A parabolic quantum dot with Dresselhaus coupling in a magnetic field

An electron in the continuum plane has H = ½π² + 18r² + 0.75(σ_xπ_x − σ_yπ_y) − 0.25σ_z, with π = p + 1.75(−y, x) for a field B = 3.5, Pauli matrices σ and ħ = m = e = 1. Enclose E, the lowest level with J = L_z − σ_z/2 = −3/2.

Bounds, including intermediate ones, are rounded outwards (lower ones down, upper ones up). Relative gaps and percentages come from the printed numbers.

The Fock–Darwin frequencies are Ω = √(36 + 3.0625) = 6.25 and Ω ± B/2 = 8 and 4.5. With n₊ and n₋ circular quanta, L_z = n₊ − n₋ and the energy is 6.25 + 8n₊ + 4.5n₋ − 0.25σ_z. The coupling raises n₊ while turning ↓ to ↑, with the squared element (0.75·8)²(n₊ + 1)/6.25 = 5.76(n₊ + 1), and raises n₋ while turning ↑ to ↓, with 1.8225(n₋ + 1). The sector is a chain with energies aᵢ and bonds bᵢ from i to i + 1:
i | n₊, n₋, spin | aᵢ | bᵢ²
0 | 0, 1, ↑ | 10.5 | 3.645
1 | 0, 2, ↓ | 15.5 | 5.76
2 | 1, 2, ↑ | 23 | 5.4675
3 | 1, 3, ↓ | 28 | 11.52
4 | 2, 3, ↑ | 35.5 | 7.29
5 | 2, 4, ↓ | 40.5 | 17.28
6 | 3, 4, ↑ | 48 | 9.1125

Read as a gauge field, the coupling costs 0.5625, and the diamagnetic inequality gives H ≥ 6 − 0.5625 − 0.25 = 5.1875. Completing a square on each mode instead leaves 6.25 + 0.25 − 0.72 for ↓ and 6.25 − 0.25 − 0.405 for ↑, so H ≥ 5.595.

Cutting the chain gives upper bounds. For lower bounds, Cauchy–Schwarz trades each bond b of the tail for shifts −w and −b²/w of its two sites. If the tail then stays above ε, there are at most as many levels below ε as negative pivots dᵢ = aᵢ − ε − bᵢ²/dᵢ₊₁.

Keep 3 sites, with w alternating between 0.31 and 0.47 from b₂ on. Site 3 becomes 28 − 0.47 − 5.4675/0.31 ≥ 9.8929, and site 4 becomes 35.5 − 0.31 − 11.52/0.47 ≥ 10.6793. Every two sites these rise by 6.6 and 0.24. At ε = 9.8053:
  d₂ = 13.1947 − 0.31 ≈ 12.8847
  d₁ = 5.6947 − 5.76/12.8847 ≈ 5.24766
  d₀ = 0.6947 − 3.645/5.24766 ≈ 0.00010
With no negative pivots, E ≥ 9.8053. The plain cut at ε = 9.8067 has
  d₂ = 13.1933
  d₁ = 5.6933 − 5.76/13.1933 ≈ 5.256715
  d₀ = 0.6933 − 3.645/5.256715 ≈ −0.000099
With one negative pivot, E ≤ 9.8067.

Keep 5 sites, with w alternating between 0.25 and 0.47 from b₄ on. Site 5 becomes 40.5 − 0.47 − 7.29/0.25 ≥ 10.87000000, and site 6 becomes 48 − 0.25 − 17.28/0.47 ≥ 10.98404255. Every two sites these rise by 5.2 and 0.24. At ε = 9.80539926:
  d₄ = 25.69460074 − 0.25 ≈ 25.4446007
  d₃ = 18.19460074 − 11.52/25.4446007 ≈ 17.74185243
  d₂ = 13.19460074 − 5.4675/17.74185243 ≈ 12.886431116
  d₁ = 5.69460074 − 5.76/12.886431116 ≈ 5.2476189536
  d₀ = 0.69460074 − 3.645/5.2476189536 ≈ 0.0000000016
With no negative pivots, E ≥ 9.80539926. The plain cut at ε = 9.80539958 has
  d₄ = 25.69460042
  d₃ = 18.19460042 − 11.52/25.6946 ≈ 17.7462572
  d₂ = 13.19460042 − 5.4675/17.7462572 ≈ 12.88650729
  d₁ = 5.69460042 − 5.76/12.88650729 ≈ 5.247621276
  d₀ = 0.69460042 − 3.645/5.247621276 ≈ −0.000000011
With one negative pivot, E ≤ 9.80539958.

In exact arithmetic, with gaps relative to the oscillator energy 6.25:
sites | first w | lower | upper | relative gap | seconds
1 | 0.7 | 9.79 | 10.51 | 0.12 | 0.03
2 | 0.47 | 9.802 | 9.855 | 0.0085 | 0.04
3 | 0.31 | 9.8053 | 9.8067 | 2.2e-4 | 0.04
4 | 0.47 | 9.805398 | 9.805431 | 5.3e-6 | 0.04
5 | 0.25 | 9.80539926 | 9.80539958 | 5.1e-8 | 0.05

The eigenstate's weights on sites 0 to 4 are about 0.8795, 0.1164, 0.0040, 7.0e-5 and 1.2e-6 (uncertified). They give ⟨σ_z⟩ ≈ 0.767. Second-order perturbation theory from site 0 gives 10.5 − 3.645/5 ≈ 9.7710, which is below the best lower bound by 0.55% of 6.25.

The lowest level at six values of J:
J | without the coupling | lower | upper
3/2 | 14.5 | 13.17375 | 13.17376
1/2 | 6.5 | 5.78622 | 5.78623
−1/2 | 6 | 5.62925 | 5.62926
−3/2 | 10.5 | 9.80539 | 9.80540
−5/2 | 15 | 14.01408 | 14.01409
−7/2 | 19.5 | 18.24707 | 18.24708
Of these, J = −1/2 is the lowest. Any other J has n₊ ≥ 2 or n₋ ≥ 4, so its quanta carry at least 16. Completing squares with a share 0.2 of that energy absorbs the coupling, and leaves at least 6.25 + 0.8·16 + min(0.25 − 0.72/0.2, −0.25 − 0.405/0.2) ≥ 15.700, so J = −1/2 is the ground state.